Band minimum with anisotropic spin–orbit coupling, in a rectangular lattice with plane group p2mm

A spin-½ particle in the infinite plane has H = p² + 0.3 p₁σy − 0.15 p₂σx + V, where p₁ and p₂ are the components of −i∇ along ∇x and across it (on the side of ∇y), and

V = 2.5 C₁ − 1.5 C₂
C₁ = cos x cos y
C₂ = cos 2x cos y

The coordinates are the phases bᵢ·r of the cell's reciprocal basis, so ∇² = ∂x² + 1.5∂y², with energies in units of ħ²b₁²/2m. Reciprocal vectors G = (h, j) have integer entries, and |G|² = h² + 1.5j². Bound its least energy E₁ over all Bloch vectors.

Bounds are rounded outwards (lower ones down, upper ones up), and squared distances are rounded up. Percentages come from the printed numbers.

Term by term, V ≥ v = −(2.5×1 + 1.5×1) = −4. First bound E₀, the least energy of p² + V, whose eigenfunction is positive and so fully symmetric.

function | t = p² | mean square
f₁ = 1 | 0 | 1
f₂ = cos x | 1 | 1/2
f₃ = cos x cos y | 2.5 | 1/4
f₄ = cos 2x | 4 | 1/2
f₅ = cos 2x cos y | 5.5 | 1/4
f₆ = cos 2y | 6 | 1/2
f₇ = cos x cos 2y | 7 | 1/4
f₈ = cos 3x | 9 | 1/2
f₉ = cos 2x cos 2y | 10 | 1/4
f₁₀ = cos 3x cos 2y | 15 | 1/4

C₁f₁ = f₃
C₂f₁ = f₅
Vf₁ = 2.5 f₃ − 1.5 f₅
C₁f₃ = (1/4) f₁ + (1/4) f₄ + (1/4) f₆ + (1/4) f₉
C₂f₃ = (1/4) f₂ + (1/4) f₇ + (1/4) f₈ + (1/4) f₁₀
Vf₃ = 0.625 f₁ − 0.375 f₂ + 0.625 f₄ + 0.625 f₆ − 0.375 f₇ − 0.375 f₈ + 0.625 f₉ − 0.375 f₁₀

Orthogonal to f₁ and f₃, p² + V ≥ t + v ≥ 1 − 4 = −3. So E = −3.063 is a lower bound if the Schur complement of p² + V − E on f₁ and f₃ is nonnegative. Each other function lowers that by at most the product of its couplings over t + v − E, which leaves [[a, b], [b, c]], with
a = 3.063 − 0.5625/4.563 ≥ 2.9397
c = 1.39075 − 0.0703125/0.063 − 0.1953125/3.063 − 0.1953125/5.063 − (9/256)/6.063 − 0.0703125/8.063 − (25/256)/9.063 − (9/256)/14.063 ≥ 0.1445
b = 0.625
As a > 0 and ac ≥ b², E₀ ≥ −3.063. From above, f₁ + u f₃ has energy (1.25 u + 0.625 u²)/(1 + 0.25 u²), and u = −0.83 gives E₀ ≤ −0.517. More functions give −0.85860 ≤ E₀ ≤ −0.85859.

Without V the least energy is min [p² − 0.3 |p|] = −0.0225, so E₁ ≥ −4.0225. Multiplying the minimizing spinor plane wave by that eigenfunction gives E₁ ≤ E₀ − 0.0225 ≤ −0.8810. Completing squares, H = (p₁ + 0.15σy)² + (p₂ − 0.075σx)² − 0.028125 + V. A gauge field, even a matrix one, can't bring the kinetic energy below that of the spinor's modulus, so this diamagnetic inequality gives E₁ ≥ E₀ − 0.028125 ≥ −0.8868. Or give a share s of p² to the spin terms and the rest to V, and add the two parts' least energies. These rows include the best of s = 0.1, 0.2, …, 0.9:

s | spin part ≥ | lattice part ≥ | E₁ ≥
0.1 | −0.2250 | −0.9679 | −1.1929
0.3 | −0.0750 | −1.2423 | −1.3173

V's symmetries, with the spin turned to match, and time reversal leave 1/4 of the zone, a quadrilateral with corners Γ = (0, 0), X = (1/2, 0), Y = (0, 1/2) and S = (1/2, 1/2). Keep 230 spinor waves, and use H ≥ p² − 0.3 |p| − 4 on the rest, with |p| ≥ |G| − max |k|, in a Schur complement at energy 0.7, to get a lower matrix. Cut the domain into cells, and let μ be the lower matrix's least eigenvalue at k, which is at most the lowest band there. For any point c, μ − |k − c|² is concave in k, so its least value at the corners bounds the whole cell. With rounded entries, eight triangles give E₁ ≥ −0.9136:

corners | μ there | c | squared distance to c | least difference
Γ, (0, 1/4), (1/4, 1/4) | −0.8803, −0.8685, −0.8646 | (0.11, 0.11) | 0.0303, 0.0415, 0.0490 | −0.9136
Γ, (1/4, 0), (1/8, 1/8) | −0.8803, −0.8829, −0.8807 | (0.13, 0.02) | 0.0175, 0.0150, 0.0166 | −0.8979
(0, 1/4), Y, (1/4, 1/4) | −0.8685, −0.8380, −0.8646 | (0.12, 0.33) | 0.0240, 0.0578, 0.0265 | −0.8958
(1/8, 1/8), (1/4, 0), (1/4, 1/4) | −0.8807, −0.8829, −0.8646 | (0.25, 0.1) | 0.0166, 0.0150, 0.0338 | −0.8984
(1/4, 0), X, (1/4, 1/4) | −0.8829, −0.8660, −0.8646 | (0.34, 0.1) | 0.0231, 0.0406, 0.0419 | −0.9066
(1/4, 1/4), Y, S | −0.8646, −0.8380, −0.8342 | (0.25, 0.42) | 0.0434, 0.0721, 0.0721 | −0.9101
(1/4, 1/4), X, (1/2, 1/4) | −0.8646, −0.8660, −0.8558 | (0.38, 0.12) | 0.0423, 0.0360, 0.0398 | −0.9069
(1/4, 1/4), (1/2, 1/4), S | −0.8646, −0.8558, −0.8342 | (0.36, 0.35) | 0.0271, 0.0346, 0.0534 | −0.8917

Ritz's value at about (0.150, 0), found by the bisection below, gives E₁ ≤ −0.885045. The slack is the distance to the best upper bound, as a share of E₀ − E₁ ≈ 0.0265. Now bisect the worst cell repeatedly, each half keeping its parent's bound if that is better. Here the corner values and distances aren't rounded.

method | E₁ ≥ | slack | time
diamagnetic | −0.8868 | 6.6% | –
sharing, s = 0.1 | −1.1929 | 1162% | –
two triangles | −1.0144 | 488% | 90 ms
eight triangles | −0.9119 | 101% | 0.6 s
30 triangles | −0.8874 | 8.9% | 2.9 s
120 triangles | −0.885047 | 0.0075% | 12 s

So −0.885047 ≤ E₁ ≤ −0.885045. At Γ the band is at least −0.8803, so the minimum isn't there. The spin terms gain between 1.17 and 1.18 times what they do without V. At other couplings:

spin–orbit terms times | E₀ − E₁ | without V | a near-best k
0.5 | [0.0066, 0.0067] | 0.0056 | (0.08, 0)
1 | [0.0264, 0.0265] | 0.0225 | (0.15, 0)
1.5 | [0.0594, 0.0595] | 0.0506 | (0.23, 0)